Cutting a C₂₄H₁₆ anion with five hexagons into fragments: lower bounds in the Hubbard model

The neutral parent is C₂₄H₁₆, with the SMILES C=C1C=CC2=C3C1=CC1=CC=CC=C1C3=CC=C2C1=CC=CC=C1. Its 24 carbons, numbered in that order, have one π orbital each, and the 28 bonds are 1–2–…–24, 2–7, 5–18, 6–15, 9–14 and 19–24. The Hamiltonian is H = −t Σ hᵢⱼ + U Σ nᵢ↑nᵢ↓, where hᵢⱼ = Σσ (c†ᵢσ cⱼσ + h.c.) hops along a bond. Here t = 1 and U = 3, so energies are in units of t.

We bound E₀, the lowest energy of this finite lattice model with 25 π electrons, using interacting pieces of at most six atoms.

Bounds are rounded outwards (lower ones down, upper ones up, after a tiny safety margin that can shift even round values), unless marked “about”. Gaps and percentages come from the printed numbers.

From above, the best determinant found gives −14.072 and a matrix-product state of bond dimension 300 gives E₀ ≤ −16.858, with a hopping energy of −29.5. For a lower bound, put xᵢ = nᵢ − 1 and qᵢ = xᵢ²/2. Since Σxᵢ = 1, the on-site terms equal 3Σqᵢ + 1.5, and any multiple μ(Σxᵢ − 1) can be subtracted. If H is cut into pieces, E₀ is at least the sum of their lowest eigenvalues, each taken over all electron numbers N and spins S (Anderson's bound).

Start with the bonds. Each term is shared equally among those of the 28 pieces that contain it. Here μ = 2.4, which leaves a constant of 3.9. Like pieces share a row.

piece | how many | N, S | energy ≥
−h₁₂ + 3q₁ + q₂ − 2.4x₁ − 0.8x₂ | 1 | 3, 1/2 | −1.645
−h₂₃ + q₂ + 1.5q₃ − 0.8x₂ − 1.2x₃ | 10 | 2, 0 | −1.492
−h₂₇ + q₂ + q₇ − 0.8(x₂ + x₇) | 8 | 2, 0 | −1.562
−h₃₄ + 1.5(q₃ + q₄) − 1.2(x₃ + x₄) | 9 | 3, 1/2 | −1.451

So E₀ ≥ 3.9 − 1.645 − 10×1.492 − 8×1.562 − 9×1.451 = −38.220. The pieces' ground states disagree: ⟨q₃⟩ is 0.181 in {2, 3} but 0.250 in {3, 4} (the symmetry-averaged trial state has 0.149). Moving a little of a term to the piece where it contributes the higher energy raises the sum.

The next table tunes the shares, then adds a free-electron piece that spans the whole graph (its minimum is −Σ|one-electron levels|), and then lets overlapping pieces trade terms Sᵢ·Sⱼ, xᵢxⱼ and longer hops that cancel in the sum. Each entry has its own tuned μ. A piece that lies inside a larger one is dropped. A linking piece is a bond that those rings miss, with its neighbours if that makes at most six.

pieces | how many | atoms in each | equal | tuned | free piece | trades | gap/hopping energy | seconds
bonds | 28 | 2 | −37.64 | −37.40 | −26.27 | −26.27 | 32% | 8.5
stars (an atom and its neighbours) | 23 | 3–4 | −22.45 | −20.51 | −20.51 | −20.31 | 12% | 14
connected triples | 41 | 3 | −25.29 | −23.90 | −22.32 | −21.96 | 17% | 22
hexagons with linking pieces | 7 | 4–6 | −20.77 | −20.11 | −19.66 | −19.39 | 8.6% | 43
connected sets of four | 70 | 4 | −25.30 | −20.03 | −20.03 | −19.34 | 8.4% | 310
bonds with all their neighbours | 27 | 4–6 | −22.28 | −19.65 | −19.65 | −18.63 | 6.0% | 170

For the bonds with all their neighbours, the three steps remove 49%, 0% and 19% of the equal shares' gap. The connected sets of four end above the hexagons with linking pieces, although the latter have up to six atoms. Without the free piece, the tuned bonds do worse than simply dropping U, which gives about −32.94.

Here is a whole certificate on the hexagons with linking pieces, with the shares from the column “free piece” rounded. Here μ = 0.9, which leaves a constant of 2.4. A piece's slack is its mean in the trial state less its bound.

piece | copies | N, S | energy ≥ | slack
−h₁₂ − 0.6(h₂₃ + h₂₇) + 3q₁ + 2.5q₂ + 0.3(q₃ + q₇) − 0.9x₁ − 0.6x₂ − 0.1(x₃ + x₇) | 1 | 5, 1/2 | −1.678 | 0.179
−0.4(h₂₃ + h₅₆) − 0.2h₂₇ − h₃₄ − 0.8h₄₅ − 0.3h₆₇ + 0.5q₂ + 2.7q₃ + 3q₄ + 1.8q₅ + 1.2q₆ + 0.9q₇ − 0.3(x₂ + x₆ + x₇) − 0.8x₃ − 0.9x₄ − 0.5x₅ | 1 | 7, 1/2 | −2.272 | 0.438
−0.2(h₅₆ + h₅,₁₈) − 0.3h₆,₁₅ − 0.7h₁₅,₁₆ − 0.9h₁₆,₁₇ − 0.4h₁₇,₁₈ + 0.8(q₅ + q₆) + 1.8q₁₅ + 3q₁₆ + 2.6q₁₇ + 0.6q₁₈ − 0.3(x₅ + x₆) − 0.4(x₁₅ + x₁₈) − 0.9x₁₆ − 0.8x₁₇ | 1 | 7, 1/2 | −1.913 | 0.363
−0.5(h₅,₁₈ + h₁₇,₁₈) − 0.9h₁₈,₁₉ − 0.4(h₁₉,₂₀ + h₁₉,₂₄) + 0.4(q₅ + q₁₇) + 2.4q₁₈ + 2q₁₉ + 0.2(q₂₀ + q₂₄) − 0.1(x₅ + x₁₇ + x₂₀ + x₂₄) − 0.5x₁₈ − 0.3x₁₉ | 1 | 8, 0 | −2.071 | 0.383
−0.4h₆₇ − 0.3(h₆,₁₅ + h₉,₁₄ + h₁₄,₁₅) − 0.7(h₇₈ + h₈₉) + q₆ + 1.8q₇ + 3q₈ + 1.3q₉ + 1.1q₁₄ + 1.2q₁₅ − 0.3(x₆ + x₁₄) − 0.5(x₇ + x₁₅) − 0.9x₈ − 0.4x₉ | 1 | 6, 0 | −1.871 | 0.543
−0.7(h₉,₁₀ + h₁₃,₁₄) − 0.3h₉,₁₄ − (h₁₀,₁₁ + h₁₁,₁₂) − 0.9h₁₂,₁₃ + 1.7q₉ + 3(q₁₀ + q₁₁ + q₁₂ + q₁₃) + 1.9q₁₄ − 0.5x₉ − 0.9(x₁₀ + x₁₁ + x₁₂ + x₁₃) − 0.6x₁₄ | 1 | 7, 1/2 | −3.221 | 0.317
−0.6(h₁₉,₂₀ + h₁₉,₂₄) − (h₂₀,₂₁ + h₂₁,₂₂ + h₂₂,₂₃ + h₂₃,₂₄) + q₁₉ + 2.8(q₂₀ + q₂₄) + 3(q₂₁ + q₂₂ + q₂₃) − 0.6x₁₉ − 0.8(x₂₀ + x₂₄) − 0.9(x₂₁ + x₂₂ + x₂₃) | 1 | 6, 0 | −3.870 | 0.098
−0.2(h₂₇ + h₄₅) − 0.4(h₅₆ + h₆,₁₅ + h₉,₁₄) − 0.3(h₅,₁₈ + h₆₇ + h₇₈ + h₈₉ + h₉,₁₀ + h₁₃,₁₄ + h₁₅,₁₆) − 0.1(h₁₂,₁₃ + h₁₆,₁₇ + h₁₇,₁₈ + h₁₈,₁₉) − 0.7h₁₄,₁₅ | 1 | free | −5.377 | 0.693

So E₀ ≥ 2.4 − 1.678 − 2.272 − 1.913 − 2.071 − 1.871 − 3.221 − 3.870 − 5.377 = −19.873. The slacks add up to 3.014, which is this certificate's gap up to rounding, and 23% of that lies in the free piece. The best entry in the table of all the cuts gives −18.63 ≤ E₀ ≤ −16.858.